Supersymmetric fermions on a graph of seven sites and ten bonds

Spinless fermions may not occupy both ends of a bond, and the bonds are 1–2, 1–3, 2–3, 2–4, 2–5, 3–4, 3–5, 4–6, 5–7, 6–7. Pᵢ projects on the states with all neighbours of i empty, and H = Σᵢ λᵢ²Pᵢ + Σ λᵢλⱼ(Pᵢc†ᵢcⱼPⱼ + h.c.), the second sum over bonds. Find the lowest eigenvalue E₀, and the particle numbers N at which it occurs, for
  (a) λ = (1, 3, 3, 3, 3, 2, 2)
  (b) λ = (2, 3, 3, 1, 1, 3, 3)
  (c) λ = (1, 1, 1, 1, 1, 1, 1)
  (d) λ = (1, 3, 3, 1, 1, 3, 3)

(a) Q = Σ λᵢcᵢPᵢ has Q² = 0 and QQ† + Q†Q = H. So H ≥ 0, and Q pairs every state of positive energy with one of the other parity. Counting configurations by N gives Witten's index 1 − 7 + 11 − 3 = 2, so E₀ = 0. With kets listing the occupied sites, created in ascending order, Q|i⟩ = λᵢ|∅⟩ and
  Q|14⟩ = −3|1⟩ + |4⟩; Q|15⟩ = −3|1⟩ + |5⟩; Q|16⟩ = −2|1⟩ + |6⟩; Q|17⟩ = −2|1⟩ + |7⟩; Q|26⟩ = −2|2⟩ + 3|6⟩; Q|27⟩ = −2|2⟩ + 3|7⟩; Q|36⟩ = −2|3⟩ + 3|6⟩; Q|37⟩ = −2|3⟩ + 3|7⟩; Q|45⟩ = −3|4⟩ + 3|5⟩; Q|47⟩ = −2|4⟩ + 3|7⟩; Q|56⟩ = −2|5⟩ + 3|6⟩
  Q|145⟩ = 3|14⟩ − 3|15⟩ + |45⟩; Q|147⟩ = 2|14⟩ − 3|17⟩ + |47⟩; Q|156⟩ = 2|15⟩ − 3|16⟩ + |56⟩
On N = 1 to 3, Q has the ranks 1, 6, 3, whatever the λ, as rescaling each ket by the product of its λᵢ shows. A sector has as many zero-energy states as configurations, minus the ranks of Q into it and out of it. At N = 2 the number of zero-energy states is 11 − 6 − 3 = 2, such as |26⟩ − |27⟩ − |36⟩ + |37⟩. On that state Q gives the coefficients −2 + 2 on |2⟩, 2 − 2 on |3⟩, 3 − 3 on |6⟩, −3 + 3 on |7⟩, and Q† finds no free site. All these sums vanish. So E₀ = 0, and it occurs only at N = 2.

(b) Now
  Q|14⟩ = −|1⟩ + 2|4⟩; Q|15⟩ = −|1⟩ + 2|5⟩; Q|16⟩ = −3|1⟩ + 2|6⟩; Q|17⟩ = −3|1⟩ + 2|7⟩; Q|26⟩ = −3|2⟩ + 3|6⟩; Q|27⟩ = −3|2⟩ + 3|7⟩; Q|36⟩ = −3|3⟩ + 3|6⟩; Q|37⟩ = −3|3⟩ + 3|7⟩; Q|45⟩ = −|4⟩ + |5⟩; Q|47⟩ = −3|4⟩ + |7⟩; Q|56⟩ = −3|5⟩ + |6⟩
  Q|145⟩ = |14⟩ − |15⟩ + 2|45⟩; Q|147⟩ = 3|14⟩ − |17⟩ + 2|47⟩; Q|156⟩ = 3|15⟩ − |16⟩ + 2|56⟩
On N = 1 to 3, Q has the ranks 1, 6, 3. At N = 2 the number of zero-energy states is 11 − 6 − 3 = 2, such as |26⟩ − |27⟩ − |36⟩ + |37⟩. On that state Q gives the coefficients −3 + 3 on |2⟩, 3 − 3 on |3⟩, 3 − 3 on |6⟩, −3 + 3 on |7⟩, and Q† finds no free site. All these sums vanish. So E₀ = 0, and it occurs only at N = 2.

(c) Now
  Q|14⟩ = −|1⟩ + |4⟩; Q|15⟩ = −|1⟩ + |5⟩; Q|16⟩ = −|1⟩ + |6⟩; Q|17⟩ = −|1⟩ + |7⟩; Q|26⟩ = −|2⟩ + |6⟩; Q|27⟩ = −|2⟩ + |7⟩; Q|36⟩ = −|3⟩ + |6⟩; Q|37⟩ = −|3⟩ + |7⟩; Q|45⟩ = −|4⟩ + |5⟩; Q|47⟩ = −|4⟩ + |7⟩; Q|56⟩ = −|5⟩ + |6⟩
  Q|145⟩ = |14⟩ − |15⟩ + |45⟩; Q|147⟩ = |14⟩ − |17⟩ + |47⟩; Q|156⟩ = |15⟩ − |16⟩ + |56⟩
On N = 1 to 3, Q has the ranks 1, 6, 3. At N = 2 the number of zero-energy states is 11 − 6 − 3 = 2, such as |26⟩ − |27⟩ − |36⟩ + |37⟩. On that state Q gives the coefficients −1 + 1 on |2⟩, 1 − 1 on |3⟩, 1 − 1 on |6⟩, −1 + 1 on |7⟩, and Q† finds no free site. All these sums vanish. So E₀ = 0, and it occurs only at N = 2.

(d) Now
  Q|14⟩ = −|1⟩ + |4⟩; Q|15⟩ = −|1⟩ + |5⟩; Q|16⟩ = −3|1⟩ + |6⟩; Q|17⟩ = −3|1⟩ + |7⟩; Q|26⟩ = −3|2⟩ + 3|6⟩; Q|27⟩ = −3|2⟩ + 3|7⟩; Q|36⟩ = −3|3⟩ + 3|6⟩; Q|37⟩ = −3|3⟩ + 3|7⟩; Q|45⟩ = −|4⟩ + |5⟩; Q|47⟩ = −3|4⟩ + |7⟩; Q|56⟩ = −3|5⟩ + |6⟩
  Q|145⟩ = |14⟩ − |15⟩ + |45⟩; Q|147⟩ = 3|14⟩ − |17⟩ + |47⟩; Q|156⟩ = 3|15⟩ − |16⟩ + |56⟩
On N = 1 to 3, Q has the ranks 1, 6, 3. At N = 2 the number of zero-energy states is 11 − 6 − 3 = 2, such as |26⟩ − |27⟩ − |36⟩ + |37⟩. On that state Q gives the coefficients −3 + 3 on |2⟩, 3 − 3 on |3⟩, 3 − 3 on |6⟩, −3 + 3 on |7⟩, and Q† finds no free site. All these sums vanish. So E₀ = 0, and it occurs only at N = 2.